Solvable potentials from below for a quartic single well

(a) A particle on the line has H = −d²/dx² + V with V = 9x⁴ + x/2 (ħ²/2m = 1). E₀ < E₁ < … are its levels. Bound the first levels from below, each by its own solvable potential, and enclose the spacing E₁ − E₀.
(b) As in (a), with V = 9x⁴ + 9x.

Bounds are rounded outwards (lower ones down, upper ones up). Percentages and bounds on E₁ − E₀ come from the rounded numbers as printed.

(a) By the min–max principle, V ≥ V₀ + C everywhere puts each level at least C above the matching level of V₀. The best V₀ can differ for each n.

Level n = 0. The harmonic potential V₀ = 4x² + 2x/5 has levels eₙ = 2(2n + 1) − 1/100. Since
  V − V₀ + 47/80 = 9x⁴ − 4x² + x/10 + 47/80 = (x + 1/2)²[9(x − 1/2)² + 1/10] + 2x²/5 ≥ 0
min–max gives E₀ ≥ 199/100 − 47/80 = 561/400.

Level n = 1. The harmonic potential V₀ = 169x²/16 + 169x/320 has levels eₙ = (13/4)(2n + 1) − 169/25600. Since
  V − V₀ + 13/4 = 9x⁴ − 169x²/16 − 9x/320 + 13/4 = 9(x² − 3/5)² + (19/80)(x − 9/152)² + 4459/486400 ≥ 0
min–max gives E₁ ≥ 249431/25600 − 13/4 = 166231/25600.

Level n = 2. The harmonic potential V₀ = 100x²/9 + 10x/27 has levels eₙ = (10/3)(2n + 1) − 1/324. Since
  V − V₀ + 18/5 = 9x⁴ − 100x²/9 + 7x/54 + 18/5 = 9(x² − 5/8)² + (5/36)(x + 7/15)² + 1403/25920 ≥ 0
min–max gives E₂ ≥ 5399/324 − 18/5 = 21163/1620.

Upper bounds. The eigenvalues of H on any two-dimensional subspace, its Ritz values, lie above E₀ and E₁ in turn. Take φ = e^(−7x²/4) and the orthogonal χ = xφ. Matrix elements are taken as (g, Hh) = ∫(g′h′ + Vgh). Averaging over the normalized φ², x is Gaussian with mean 0 and variance 1/7, so ⟨x⟩ = 0, ⟨x²⟩ = 1/7, ⟨x³⟩ = 0, ⟨x⁴⟩ = 3/49, ⟨x⁵⟩ = 0 and ⟨x⁶⟩ = 15/343. Then
  (φ, Hφ) = ⟨9x⁴ + 49x²/4 + x/2⟩ = 27/49 + 7/4 = 451/196
  (φ, Hχ) = ⟨9x⁵ + 49x³/4 + x²/2 − 7x/2⟩ = 1/14
  (χ, Hχ) = ⟨9x⁶ + 49x⁴/4 + x³/2 − 7x² + 1⟩ = 135/343 + 3/4 − 1 + 1 = 1569/1372
  ‖χ‖² = ⟨x²⟩ = 1/7
The Ritz values solve (E − 451/196)(E − 1569/196) = 1/28, so E₀ ≤ 505/98 − √((559/196)² + 1/28) < 2.30 and E₁ ≤ 505/98 + √((559/196)² + 1/28) < 8.02.

So 1.40 ≤ E₀ ≤ 2.30 and 6.49 ≤ E₁ ≤ 8.02, which gives 4.19 ≤ E₁ − E₀ ≤ 6.62. Numerically (not certified) the levels are 2.198, 7.903 and 15.507, so the lower bounds 1.40, 6.49 and 13.06 miss by 14%, 25% and 43% of the first spacing.

(b) Level n = 0. The harmonic potential V₀ = 9x² + 9x has levels eₙ = 3(2n + 1) − 9/4. Since
  V − V₀ + 9/4 = 9x⁴ − 9x² + 9/4 = 9(x² − 1/2)² ≥ 0
min–max gives E₀ ≥ 3/4 − 9/4 = −3/2.

Level n = 1. With the same comparison to V₀ = 9x² + 9x, min–max gives E₁ ≥ 27/4 − 9/4 = 9/2.

Level n = 2. The harmonic potential V₀ = 121x²/9 + 242x/27 has levels eₙ = (11/3)(2n + 1) − 121/81. Since
  V − V₀ + 41/8 = 9x⁴ − 121x²/9 + x/27 + 41/8 = 9(x² − 3/4)² + (1/18)(x + 1/3)² + 73/1296 ≥ 0
min–max gives E₂ ≥ 1364/81 − 41/8 = 7591/648.

Upper bounds. Take φ = e^(−2(x + 1/4)²) and the orthogonal χ = (x + 1/4)φ. Averaging over the normalized φ², x is Gaussian with mean −1/4 and variance 1/8, so ⟨x⟩ = −1/4, ⟨x²⟩ = 3/16, ⟨x³⟩ = −7/64, ⟨x⁴⟩ = 25/256, ⟨x⁵⟩ = −81/1024 and ⟨x⁶⟩ = 331/4096. Then
  (φ, Hφ) = ⟨9x⁴ + 16x² + 17x + 1⟩ = 225/256 + 3 − 17/4 + 1 = 161/256
  (φ, Hχ) = ⟨9x⁵ + 9x⁴/4 + 16x³ + 21x² + 5x/4 − 3/4⟩ = −729/1024 + 225/1024 − 7/4 + 63/16 − 5/16 − 3/4 = 81/128
  (χ, Hχ) = ⟨9x⁶ + 9x⁵/2 + 265x⁴/16 + 25x³ + 5x²/2 − 39x/16 + 9/16⟩ = 2979/4096 − 729/2048 + 6625/4096 − 175/64 + 15/32 + 39/64 + 9/16 = 1833/2048
  ‖χ‖² = ⟨x² + x/2 + 1/16⟩ = 3/16 − 1/8 + 1/16 = 1/8
The Ritz values solve (E − 161/256)(E − 1833/256) = 6561/2048, so E₀ ≤ 997/256 − √((209/64)² + 6561/2048) < 0.2 and E₁ ≤ 997/256 + √((209/64)² + 6561/2048) < 7.7.

So −1.5 ≤ E₀ ≤ 0.2 and 4.5 ≤ E₁ ≤ 7.7, which gives 4.3 ≤ E₁ − E₀ ≤ 9.2. Numerically (not certified) the levels are 0.00, 7.37 and 15.11, so the lower bounds −1.5, 4.5 and 11.7 miss by 20%, 39% and 46% of the first spacing.